Borromean windows of AAAAAA and its parts, in Morse wells

Particles move in the three-dimensional continuum at zero total momentum, with H = Σkᵢpᵢ² + gΣxᵢⱼ v(rᵢⱼ), p = −i∇ and v(r) = 3 exp(−2r) − exp(−r). Here k = ħ²/2m is 1/2 for A, and x is 1 for AA. Like particles are bosons. For AAA, AAAA, AAAAA and AAAAAA, numbered as written, bound the critical g above which H has negative spectrum. Which can be bound while none of their parts is?

Bounds are rounded outwards (lower ones down, upper ones up), which can only narrow a proved window. The table's ratios come from the printed bounds, and are also rounded outwards.

Counting nodes at zero energy shows that p² + gv first binds at g₀ ∈ [3.1332, 3.1333]. So a pair binds at g₀(kᵢ + kⱼ)/x, which is in [3.133, 3.134] for AA.
If the kinetic energy T is at least Σaᵢⱼpᵢⱼ², with each pᵢⱼ conjugate to rᵢⱼ, then H ≥ 0 for g ≤ g₀ min(a/x). The naive shares (kᵢ + kⱼ)/(number of bodies − 1) drop each pair's overall motion, and Hall and Post's (kᵢ + kⱼ)(mᵢ + mⱼ)/Σm do not. Shares and their equations are exact rationals, used unrounded, and decimals of a/x are rounded down. In the other direction, a trial state has negative energy above g = ⟨T⟩/⟨−Σxv⟩.

AAA. For AA, the naive a/x = 1/2 gives 1.566, and Hall and Post's 2/3 gives 2.088.

AAAA. For AA, the naive a/x = 1/3 gives 1.044, and Hall and Post's 1/2 gives 1.566.

AAAAA. For AA, the naive a/x = 1/4 gives 0.783, and Hall and Post's 2/5 gives 1.253.

AAAAAA. For AA, the naive a/x = 1/5 gives 0.626, and Hall and Post's 1/3 gives 1.044.

Sums of correlated Gaussians (their number and time in brackets) give upper bounds. The last column is the critical g relative to the g at which one of the cluster's pairs first binds, so it is at most 1.
cluster | critical g ≥ | ≤, small basis | ≤, large basis | ratio
AAA | 2.088 | 2.517 (8, 0.3 s) | 2.501 (32, 4.5 s) | [0.666, 0.799]
AAAA | 1.566 | 2.009 (6, 1.4 s) | 1.997 (28, 33 s) | [0.499, 0.638]
AAAAA | 1.253 | 1.656 (5, 9.1 s) | 1.650 (12, 64 s) | [0.399, 0.527]
AAAAAA | 1.044 | 1.431 (4, 81 s) | 1.402 (7, 182 s) | [0.333, 0.448]
AAA is bound with no bound part for 2.501 < g ≤ 3.133. AAAA is bound with no bound part for 1.997 < g ≤ 2.088. AAAAA has negative spectrum before any pair does, but AAAA is only excluded up to 1.566, so which of them binds first is undecided. AAAAAA has negative spectrum before any pair does, but AAAAA is only excluded up to 1.253, so which of them binds first is undecided.